Bazley's bounds for two anyons with statistics parameter 1/3 in a trap, with dipolar repulsion

Two anyons in a plane gain the phase exp(iπα), α = 1/3, on exchange, and their wavefunction vanishes at contact. They have H = ½(p₁² + p₂² + r₁² + r₂²) + V in oscillator units, with V = 10/r³ at distance r. E is the lowest level with relative angular momentum 2 + α and an unexcited centre of mass.

Bounds are rounded outwards (lower ones down, upper ones up). Gaps and other percentages come from the printed numbers.

Write the state as f(r) times the free r^(7/3) exp(−r²/4). On f, H = 13/3 + K + V, and means ⟨…⟩ have the weight r^(17/3) exp(−r²/2). Here Krᵏ = k rᵏ − k(k + 14/3) rᵏ⁻², so Kr² = −40/3 + 2r² and Kr⁴ = −(104/3)r² + 4r⁴. ⟨Krᵏ⟩ = 0 and ⟨r⟩ = μ = √2 Γ(23/6)/Γ(10/3) ≈ 2.487298 give ⟨r⁻³⟩ = (9/187)μ, ⟨r⁻¹⟩ = (3/17)μ, ⟨r²⟩ = 20/3, ⟨r³⟩ = (23/3)μ, ⟨r⁴⟩ = 520/9, ⟨r⁵⟩ = (667/9)μ, ⟨r⁶⟩ = 16640/27, ⟨r⁷⟩ = (23345/27)μ, ⟨r⁸⟩ = 632320/81, ⟨r⁹⟩ = (957145/81)μ and ⟨r¹¹⟩ = (44985815/243)μ.

K has eigenfunctions f₀ = 1, f₁ = 1 − (3/20)r² and f₂ = 1 − (3/10)r² + (9/520)r⁴, at 0, 2 and 4, and ⟨f₁²⟩ = ⟨1 − (3/10)r² + (9/400)r⁴⟩ = 1 − 2 + 13/10 = 3/10 and ⟨f₂²⟩ = ⟨1 − (3/5)r² + (81/650)r⁴ − (27/2600)r⁶ + (81/270400)r⁸⟩ = 1 − 4 + 36/5 − 32/5 + 152/65 = 9/65. If P projects on the first n, Schwarz's inequality gives Bazley's V ≥ P(PV⁻¹P)⁻¹P. K plus this smaller operator is an n × n matrix with all other levels untouched, so its levels are lower bounds. V⁻¹ = r³/10 needs
⟨f₀|r³|f₀⟩ = ⟨r³⟩ = (23/3)μ
⟨f₀|r³|f₁⟩ = ⟨r³ − (3/20)r⁵⟩ = (23/3)μ − (667/60)μ = −(69/20)μ
⟨f₁|r³|f₁⟩ = ⟨r³ − (3/10)r⁵ + (9/400)r⁷⟩ = (23/3)μ − (667/30)μ + (4669/240)μ = (391/80)μ
⟨f₀|r³|f₂⟩ = ⟨r³ − (3/10)r⁵ + (9/520)r⁷⟩ = (23/3)μ − (667/30)μ + (4669/312)μ = (207/520)μ
⟨f₁|r³|f₂⟩ = ⟨r³ − (9/20)r⁵ + (81/1300)r⁷ − (27/10400)r⁹⟩ = (23/3)μ − (667/20)μ + (14007/260)μ − (191429/6240)μ = −(1035/416)μ
⟨f₂|r³|f₂⟩ = ⟨r³ − (3/5)r⁵ + (81/650)r⁷ − (27/2600)r⁹ + (81/270400)r¹¹⟩ = (23/3)μ − (667/15)μ + (14007/130)μ − (191429/1560)μ + (8997163/162240)μ = (199617/54080)μ.
Normalized, V⁻¹ ≈ [[1.907, −1.567, 0.2661], [−1.567, 4.052, −3.036], [0.2661, −3.036, 6.631]], which is inverted before rounding.
n = 1 gives the level 10/((23/3)μ) ≈ 0.524 < 2, so E − 13/3 ≥ 0.524.
For n = 2, inverting and adding K gives [[0.7685, 0.2971], [0.2971, 2.3617]], with lowest eigenvalue 1.5651 − √(0.7966² + 0.2971²) ≈ 0.715 < 4, so E − 13/3 ≥ 0.714.
For n = 3, inverting and adding K gives [[0.8993, 0.4881, 0.1874], [0.4881, 2.6407, 0.2738], [0.1874, 0.2738, 4.2687]], with lowest eigenvalue 0.768 < 6, so E − 13/3 ≥ 0.768.

From above, ⟨1/r³ − (3/20)/r⟩ = (9/187)μ − (9/340)μ = (81/3740)μ and ⟨1/r³ − (3/10)/r + (9/400)r⟩ = (9/187)μ − (9/170)μ + (9/400)μ = (1323/74800)μ give the Ritz matrix [[1.197, 0.984], [0.984, 3.466]], with lowest eigenvalue 2.3315 − √(1.1345² + 0.984²) ≈ 0.830. Here are the bounds on E − 13/3, with gaps relative to V's shift of this level, about 0.798.
n | lower | upper | gap
1 | 0.524 | 1.198 | 84%
2 | 0.714 | 0.831 | 15%
4 | 0.785 | 0.802 | 2.1%
8 | 0.7974 | 0.7986 | 0.15%
16 | 0.798355 | 0.798381 | 0.0033%
32 | 0.7983772 | 0.7983794 | 0.00028%
The last step divides the gap by 0.0033/0.00028 ≈ 12, and 42% of the rest is the lower bound's, measured from the middle of the final enclosure. Inner projections and Rayleigh–Ritz on 16 powers of r, odd ones included (0.099 s), give 0.798378105 ≤ E − 13/3 ≤ 0.798378135. Altogether 5.131711438 ≤ E ≤ 5.131711469.